Proving the ground-state spin of p-xylylene as a site energy varies

The molecule is C₈H₈, with the SMILES C=C1C=CC(=C)C=C1. Its eight carbons, numbered in that order, have one π orbital each, and the eight bonds are 1–2–3–4–5–6, 7–8, 2–8 and 5–7. The Hamiltonian is H = −Σ tᵢⱼhᵢⱼ + U Σ nᵢ↑nᵢ↓, where hᵢⱼ = Σσ (c†ᵢσ cⱼσ + h.c.) hops along a bond. The hopping tᵢⱼ is 0.9 on 2–3, 2–8, 4–5 and 5–7, and 1.1 on the other bonds, with U = 2.

Let H(λ) be this Hamiltonian with the energy of atoms 3, 4, 7 and 8 lowered by λ. E(S) is the finite model's lowest energy with eight electrons and total spin S. Which spin is lowest at each point of 1.5 ≤ λ ≤ 5?

Lower bounds are rounded down, intervals where the spin is proved are rounded inwards, and those that contain a crossing outwards. Percentages come from the printed intervals.

Values on a grid prove nothing in between, but each E is a minimum of functions linear in λ, and so is concave. It therefore lies above the chord through any two lower bounds, between their points, and below the straight line ⟨H(λ)⟩ of any one trial state, whose slope is that state's occupation of the shifted sites, with a minus sign. The lower bounds below come from verified Cholesky factorizations (the numbers of multiplets are 1764 for S = 0 and 2352 for S = 1; 33 s in all), and the lines from the lowest state at each point, rounded upwards.

λ | E(0) ≥ | line above E(0) | E(1) ≥ | line above E(1) | other spins ≥
1.5 | −13.2040 | −6.5679 − 4.424λ | −12.7790 | −5.8454 − 4.6223λ | −11.3800
2.5 | −17.8441 | −5.6475 − 4.8786λ | −17.7819 | −3.9875 − 5.5177λ | −16.7448
2.62 | −18.4332 | −5.4881 − 4.9408λ | −18.4475 | −3.838 − 5.5761λ | −17.4093
2.7 | −18.8705 | −3.6035 − 5.6543λ | −18.8951 | −3.7351 − 5.6147λ | −17.8543
2.8 | −19.4381 | −3.483 − 5.6982λ | −19.4590 | −3.6032 − 5.6627λ | −18.4126
3 | −20.5865 | −3.2313 − 5.785λ | −20.6011 | −3.329 − 5.7573λ | −19.5359
3.2 | −21.7521 | −2.9666 − 5.8704λ | −21.7618 | −3.0427 − 5.8496λ | −20.6669
3.4 | −22.9345 | −2.691 − 5.9539λ | −22.9408 | −2.7468 − 5.9393λ | −21.8049
3.5 | −23.5498 | −0.1491 − 6.6858λ | −23.5369 | −2.5961 − 5.983λ | −22.3763
5 | −34.1399 | 2.6736 − 7.3626λ | −32.9358 | −0.4339 − 6.5003λ | −31.0770

The lines above E(0) from λ = 3.5 and 5 meet at λ ≈ 4.17066, at a height of −28.0333. The nearest rival chord, under E(1), is at −27.7392 there and clears both ends too, so S = 0 on that whole interval. Between λ = 3.5 and 3.4, the chord under E(1) minus the line −0.1491 − 6.6858λ above E(0) goes from 0.0125 to −0.05998, which gives S = 0 from 3.5 down to 3.483. Between λ = 3.4 and 3.5, the chord under E(0) minus the line −2.7468 − 5.9393λ above E(1) goes from 0.00592 to −0.01545, which gives S = 1 from 3.4 up to 3.427. The points were chosen one at a time, each near the middle of a long stretch that was still open. Using every interval's chords and the lines from its two ends, they decide this much:

point added | proved | share of the range left open
1.5 and 5 | S = 0 on (1.5, 1.81) and (4.25, 5) | 70%
3 | S = 0 on (1.5, 2.03) and (4, 5); S = 1 on (2.99, 3.01) | 56%
3.5 | S = 0 on (1.5, 2.03) and (3.49, 5); S = 1 on (2.99, 3.08) | 39%
2.5 | S = 0 on (1.5, 2.58) and (3.49, 5); S = 1 on (2.95, 3.08) | 22%
3.2 | S = 0 on (1.5, 2.58) and (3.49, 5); S = 1 on (2.95, 3.26) | 17%
2.8 | S = 0 on (1.5, 2.58) and (3.49, 5); S = 1 on (2.75, 3.26) | 11%
3.4 | S = 0 on (1.5, 2.58) and (3.49, 5); S = 1 on (2.75, 3.42) | 6.9%
2.7 | S = 0 on (1.5, 2.59) and (3.49, 5); S = 1 on (2.65, 3.42) | 3.7%
2.62 | S = 0 on (1.5, 2.596) and (3.483, 5); S = 1 on (2.599, 3.427) | 1.7%

The singlet and the triplet cross somewhere in 2.596 ≤ λ ≤ 2.599. At λ = 2.62 their lines' slopes are −4.9408 and −5.5761, so raising λ favours the triplet. The triplet and the singlet cross somewhere in 3.427 ≤ λ ≤ 3.483. At λ = 3.5 their lines' slopes are −5.983 and −6.6858, so raising λ favours the singlet.